A moment hierarchy for spins 5/2 on a ring of 4 with a dangling site on each vertex

All 8 sites have spin s = 5/2. H = Σ J Sᵢ·Sⱼ over 8 bonds:
J = 2 on 1–5, 2–6, 3–7, 4–8
J = 1 on 1–2, 1–4, 2–3, 3–4
It has 1,679,616 states and 8 site symmetries. Enclose its ground-state energy E₀.

Bounds are rounded outwards (lower ones down, upper ones up). Gaps and percentages come from the printed bounds.

Luttinger–Tisza. As a matrix, J + diag(μ) ⪰ 0 for μ = 4 on {1,2,3,4} and 2 on {5,6,7,8}. Then H + ½Σ μSᵢ² is a sum of squares, and E₀ ≥ −½Σ μ s(s+1) = −½(4×4×8.75 + 4×2×8.75) ≥ −105.000. With s² instead, unentangled states have ⟨H⟩ ≥ −75.000.

Or split H into solvable pieces and their symmetry images, and add up the minima. S(A) sums the spins on the sites A:
  0.5 S₁·S(2,5) ≥ −0.5×(5/2)×(5 + 1) = −7.5 [8 images]
  S₁·S₅ ≥ −(5/2)×(5/2 + 1) = −8.75; likewise S₂·S₆, S₃·S₇ and S₄·S₈
Pairs in several pieces get their full J: 2×0.5 = 1 on 1–2; 1 + 2×0.5 = 2 on 1–5 (and pairs equivalent by symmetry). So E₀ ≥ −8×7.5 − 4×8.75 = −95. Luttinger–Tisza's optimum would make 0.5 S₁·S(2,5) ≈ −8.8, below its minimum.

From above, couple spins of sizes a and b to c (a ⊗ b → c), step by step. In a coupled state Sᵢ acts as gᵢS(A) (projection theorem), with g = 1 at first. Joining A to B adds the energy K times the product S(A)·S(B), where K = Σ J gᵢgⱼ over the bonds between them:
  Align S(1,6,8) to 15/2: g = 1/3.
  Align S(2,4,7) to 15/2: g = 1/3.
  S(2,4,7) with S₃, 15/2 ⊗ 5/2 → 5: product (30 − 63.75 − 8.75)/2 = −21.25, K = 2×1×(1/3) + 2×(1/3) = 4/3, energy −85/3; g scales by (63.75 − 21.25)/30 = 17/12 and −5/12.
  S(2,3,4,7) with S₅, 5 ⊗ 5/2 → 15/2: product (63.75 − 30 − 8.75)/2 = 12.5, K = 0, energy 0; g scales by (30 + 12.5)/63.75 = 2/3 and 1/3.
  S(1,6,8) with S(2,3,4,5,7), 15/2 ⊗ 15/2 → 0: product (0 − 63.75 − 63.75)/2 = −63.75, K = 2×1×(17/54)×(1/3) + 2×(1/3)×(1/3) + 2×2×(17/54)×(1/3) = 23/27, energy −1955/36.
So E₀ ≤ −85/3 − 1955/36 = −2975/36, with S = 0.

Matrix-product states of spin 0 keeping 10, 30 and 100 multiplets (0.7 s) certify E₀ ≤ −87.328, −87.346 and −87.346. From below, minimize ⟨H⟩ over moments that obey ⟨O†O⟩ ≥ 0 for O in a growing span of operators, and two commutator conditions that any ground state meets. Quadratics are Sᵢ·Sⱼ, Sᵢ×Sⱼ and the symmetric traceless tensors SᵢᵃSⱼᵇ (also with i = j). Gaps are relative to the best trial energy, −87.346:
  the identity and the 8 spins, which is Luttinger–Tisza with the best μ (7 moments, <0.1 s): E₀ ≥ −105.000, gap 20%
  + quadratics on the 8 bonds (34 moments, <0.1 s): E₀ ≥ −88.149, gap 0.92%
  + quadratics on 18 pairs within distance 2 (63 moments, <0.1 s): E₀ ≥ −87.625, gap 0.32%
  + quadratics on all 28 pairs (78 moments, 0.1 s): E₀ ≥ −87.588, gap 0.28%
  + ⟨[H, Sᵢ·Sⱼ×Sₖ]⟩ = 0 (78 moments, <0.1 s): E₀ ≥ −87.586, gap 0.27%
  + ⟨[O†, [H, O]]⟩ ≥ 0 (78 moments, 0.2 s): E₀ ≥ −87.535, gap 0.22%
  + Sᵢ(Sⱼ·Sₖ) and Sᵢ·Sⱼ×Sₖ on connected sites (181 moments, 0.3 s): E₀ ≥ −87.363, gap 0.019%
So −10.9204 ≤ E₀/8 ≤ −10.9182. Entanglement gains at least −75 + 87.346 = 12.346, and the enclosure's width, 0.017, is 0.14% of that.

The quadratics gain 17.412 in reaching −87.588. That bound falls to −88.557 (6% of the gain lost) without Sᵢ·Sⱼ, falls to −99.457 (68% of the gain lost) without Sᵢ×Sⱼ and barely changes without the tensors.

Uncertified mean ⟨Sᵢ·Sⱼ⟩ in the last relaxation (trial state in brackets):
  distance 1: −6.03 (−6.04) on 4 pairs like 1–2, −7.90 (−7.90) on 4 pairs like 1–5
  distance 2: 5.29 (5.29) on 2 pairs like 1–3, 5.65 (5.66) on 8 pairs like 1–6
  distance 3: −5.38 (−5.39) on 4 pairs like 1–7, −6.03 (−6.04) on 4 pairs like 5–6
  distance 4: 5.29 (5.29) on 2 pairs like 5–7
The pieces' gap of 8.8% arises as the trial state's unrounded correlations give 0.5 S₁·S(2,5) ≈ −6.97 against −7.5 and S₁·S₅ ≈ −7.90 against −8.75.

With ⟨H⟩ at most the trial energy, quadratics and commutators certify that in any ground state ⟨Sᵢ·Sⱼ⟩, averaged over the 4 pairs like 1–2, is in [−6.1, −5.88], out of [−8.75, 6.25]. Likewise S(S+1) ≤ 0.9, so the total spin is 0. As no loop is frustrated, Lieb–Mattis agrees.